Consistent marginals for the spin-5/2 XX chain with single-ion anisotropy

Each site n ∈ ℤ has a spin Sₙ of length 5/2 (ħ = 1), and

H = Σₙ [SˣₙSˣₙ₊₁ + SʸₙSʸₙ₊₁ + (Sᶻₙ)²].

Bound the ground-state energy per site, e, by requiring a cluster's density matrix to look translation invariant.

Gaps and percentages come from the printed, rounded numbers.

On S₁S₂S₃, sharing each term equally among its copies gives

K = (1/2) (Sˣ₁Sˣ₂ + Sʸ₁Sʸ₂ + Sˣ₂Sˣ₃ + Sʸ₂Sʸ₃) + (1/3) [(Sᶻ₁)² + (Sᶻ₂)² + (Sᶻ₃)²],

whose translates add up to H. The lowest sectors of K begin at −5.84472 for total Sᶻ = ±½ (27 states), −5.425 for ±3/2 (25) and −4.583 for ±5/2 (21). So e ≥ −5.8448 (bounds are verified and rounded outwards). Averaged over translations, the true state has the same reduced density matrix (marginal) on S₁S₂ and S₂S₃, and minimizing ⟨K⟩ under that condition raises the bound to −5.7993. To see what matters, each row below requires one more operator to have the same mean on all its copies in the cluster. Each was picked for its gain and simplicity, from up to 13 tried at that step.

operator | copies' means in the previous optimal density matrix | e ≥ | part of the full gain so far
(Sᶻₙ)² | 0.69, 0.91, 0.69 | −5.7994 | 99.8%

The multipliers of these conditions add terms that cancel between translates. Rounded, they give the certificate

K′ = 0.5 (Sˣ₁Sˣ₂ + Sʸ₁Sʸ₂) + 0.5 (Sˣ₂Sˣ₃ + Sʸ₂Sʸ₃) + 0.1 (Sᶻ₁)² + 0.8 (Sᶻ₂)² + 0.1 (Sᶻ₃)².

The lowest sectors of K′ begin at −5.80015 for total Sᶻ = ±½, −5.508 for ±3/2 and −4.908 for ±5/2. So e ≥ −5.8002. The last row's −5.7994 uses the multipliers before rounding, and the full −5.7993 uses all the conditions, in separate certificates.

Matrix-product states of bond dimension χ give e ≤ −5.487 (χ = 2), −5.532 (χ = 4) and −5.538 (χ = 8 to 32). The best product state found has −5.193, so the correlation energy is about 0.345. The table's three lower bounds impose no condition, equal means for the terms of H, and equal marginals. The gap from the third to −5.538 is given relative to the correlation energy.

cluster | states | no condition | terms of H | marginals | gap | time
S₁S₂ | 36 | −6.25 | −6.25 | −6.25 | 206% | 0.08 s
S₁S₂S₃ | 216 | −5.8448 | −5.7994 | −5.7993 | 76% | 0.3 s
S₁…S₄ | 1296 | −5.779 | −5.704 | −5.704 | 48% | 7 s

Hence −5.704 ≤ e ≤ −5.538. The lower bound comes from the marginals on S₁…S₄, by a separate certificate that is not printed. On S₁…S₄, operators outside H add nothing to the digits of −5.704.

uncertified mean | optimum on 3 spins | on 4 | trial state
SˣₙSˣₙ₊₁ + SʸₙSʸₙ₊₁ | −6.588 | −6.502 | −6.372
(Sᶻₙ)² | 0.788 | 0.798 | 0.833

The optimum has entropy 1.00 bits on S₁S₂S₃ but 1.93 on S₁S₂, a drop that no translation-invariant state can have. On S₁…S₄ the drop is 1.9 bits.

With coefficient g on O = (Sᶻₙ)², equal marginals within S₁S₂S₃ and freshly optimized trial states with χ ≤ 16 give:

g | e ≥ | e ≤ | product state | gap | ⟨O⟩ at the optimum | in the trial state
0.25 | −6.460 | −6.237 | −5.952 | 78% | 0.992 | 1.051
0.5 | −6.223 | −5.986 | −5.679 | 77% | 0.910 | 0.964
1 | −5.7993 | −5.538 | −5.193 | 76% | 0.788 | 0.833
1.5 | −5.428 | −5.147 | −4.767 | 74% | 0.701 | 0.738
2 | −5.095 | −4.796 | −4.386 | 73% | 0.636 | 0.666